Three strictly correlated electrons in a dot of 16 squares

In the continuous plane, the density ρ is constant on unit squares, listed with their lowest corners: A (1,0) 0.1, B (2,0) 0.1, C (1,1) 0.25, D (2,1) 0.15, E (3,1) 0.1, F (4,1) 0.05, G (0,2) 0.65, H (1,2) 0.55, J (2,2) 0.25, K (3,2) 0.1, L (4,2) 0.05, M (1,3) 0.25, P (2,3) 0.15, Q (3,3) 0.1, R (4,3) 0.05, Y (1,4) 0.1. Pairs at distance d repel with w = 1/√(d² + 1). V is the least mean repulsion of any plan, a joint distribution of the 3 positions with density ρ.

Bounds on V are rounded outwards (lower ones down, upper ones up), and the constant κ is rounded up. Gaps come from the printed numbers.

With ∫rρ = (5.55, 7.3) and ∫r²ρ = 34.30, the mean d² of a pair is at most (34.30 − 84.09/3) = 6.27, which would need a fixed centre of mass. As w is falling and convex in d², V ≥ 1.112.

A plan on cell centres becomes a continuous one, with the same distances, when all particles slide together across their cells. This one gives V ≤ 1.362:
probability | cells | d² | repulsion, rounded
0.1 | AGJ | 5, 5, 4 | 0.408 + 0.408 + 0.447 = 1.263
0.05 | BHM | 5, 10, 1 | 0.408 + 0.302 + 0.707 = 1.417
0.05 | BHY | 5, 17, 4 | 0.408 + 0.236 + 0.447 = 1.091
0.05 | CGP | 2, 5, 5 | 0.577 + 0.408 + 0.408 = 1.393
0.15 | CJM | 2, 4, 2 | 0.577 + 0.447 + 0.577 = 1.601
0.05 | CLM | 10, 4, 10 | 0.302 + 0.447 + 0.302 = 1.051
0.1 | DGP | 5, 4, 5 | 0.408 + 0.447 + 0.408 = 1.263
0.05 | DHY | 2, 10, 4 | 0.577 + 0.302 + 0.447 = 1.326
0.1 | EGH | 10, 5, 1 | 0.302 + 0.408 + 0.707 = 1.417
0.05 | FGH | 17, 10, 1 | 0.236 + 0.302 + 0.707 = 1.245
0.1 | GHK | 1, 9, 4 | 0.707 + 0.316 + 0.447 = 1.470
0.1 | GHQ | 1, 10, 5 | 0.707 + 0.302 + 0.408 = 1.417
0.05 | GHR | 1, 17, 10 | 0.707 + 0.236 + 0.302 = 1.245

For a lower bound, take any plan and round each coordinate up or down at random, independently and without bias, to a mesh of spacing h. That adds a variance of h²/6 on average, so if w″ ≤ κ the repulsion rises by at most κh²/6 for each pair and axis, or κh² in all. Here w″ peaks at d² = 1.5, and κ = 0.203 suffices. Whatever the plan, each cell's weight goes equally to its corners, giving node occupations m. So for any potential u on the nodes, the rounded plan costs at least the mesh bound, Σmu + min(repulsion − Σu), minimized over all their configurations. For h = 1, with an optimal u rounded:
y = 0, x = 1, 2, 3: m = 0.025, 0.05, 0.025; u = 0.21, 0.229, 0.14
y = 1, x = 1, 2, 3, 4, 5: m = 0.0875, 0.15, 0.0875, 0.0375, 0.0125; u = 0.407, 0.443, 0.314, 0.14, 0.008
y = 2, x = 0, 1, 2, 3, 4, 5: m = 0.1625, 0.3625, 0.3, 0.15, 0.075, 0.025; u = 0.439, 0.707, 0.692, 0.46, 0.229, 0.049
y = 3, x = 0, 1, 2, 3, 4, 5: m = 0.1625, 0.3625, 0.3, 0.15, 0.075, 0.025; u = 0.42, 0.662, 0.639, 0.432, 0.222, 0.041
y = 4, x = 1, 2, 3, 4, 5: m = 0.0875, 0.125, 0.0625, 0.0375, 0.0125; u = 0.335, 0.371, 0.266, 0.132, 0
y = 5, x = 1, 2: m = 0.025, 0.025; u = 0.138, 0.158
Rounded down, Σmu is 1.4647 and the minimum is −0.2750, with particles at (2, 2), (0, 3) and (4, 3).

Finer meshes, with upper bounds from sliding plans across cells of side h (the best of which stands for V in gap/V), give
h | nodes | mesh bound | κh², rounded up | V ≥ | V ≤ | gap/V | time
1 | 27 | 1.189 | 0.203 | 0.986 | 1.362 | 30% | 0.03 s
1/2 | 85 | 1.243 | 0.051 | 1.192 | 1.277 | 6.7% | 0.1 s
1/3 | 175 | 1.251 | 0.023 | 1.228 | 1.269 | 3.2% | 0.6 s
1/4 | 297 | 1.2555 | 0.0127 | 1.2428 | 1.2639 | 1.7% | 2 s

Averages over the finest plan (uncertified):
one electron in | the others' centre | nearest neighbour
A, around (1.5, 0.5) | (1.8, 2.8) | 2.3
B, around (2.5, 0.5) | (1.5, 2.9) | 2.3
C, around (1.5, 1.5) | (2.1, 3.0) | 1.6
D, around (2.5, 1.5) | (1.2, 2.9) | 1.9
E, around (3.5, 1.5) | (1.1, 2.6) | 2.3
F, around (4.5, 1.5) | (1.2, 2.5) | 2.9
G, around (0.5, 2.5) | (2.5, 2.4) | 1.6
H, around (1.5, 2.5) | (2.2, 2.4) | 1.6
J, around (2.5, 2.5) | (1.3, 2.4) | 1.6
K, around (3.5, 2.5) | (1.0, 2.4) | 2.1
L, around (4.5, 2.5) | (1.2, 2.5) | 2.9
M, around (1.5, 3.5) | (2.0, 1.9) | 1.7
P, around (2.5, 3.5) | (1.4, 1.9) | 1.9
Q, around (3.5, 3.5) | (1.2, 2.2) | 2.3
R, around (4.5, 3.5) | (1.3, 2.4) | 3.0
Y, around (1.5, 4.5) | (1.7, 2.1) | 2.3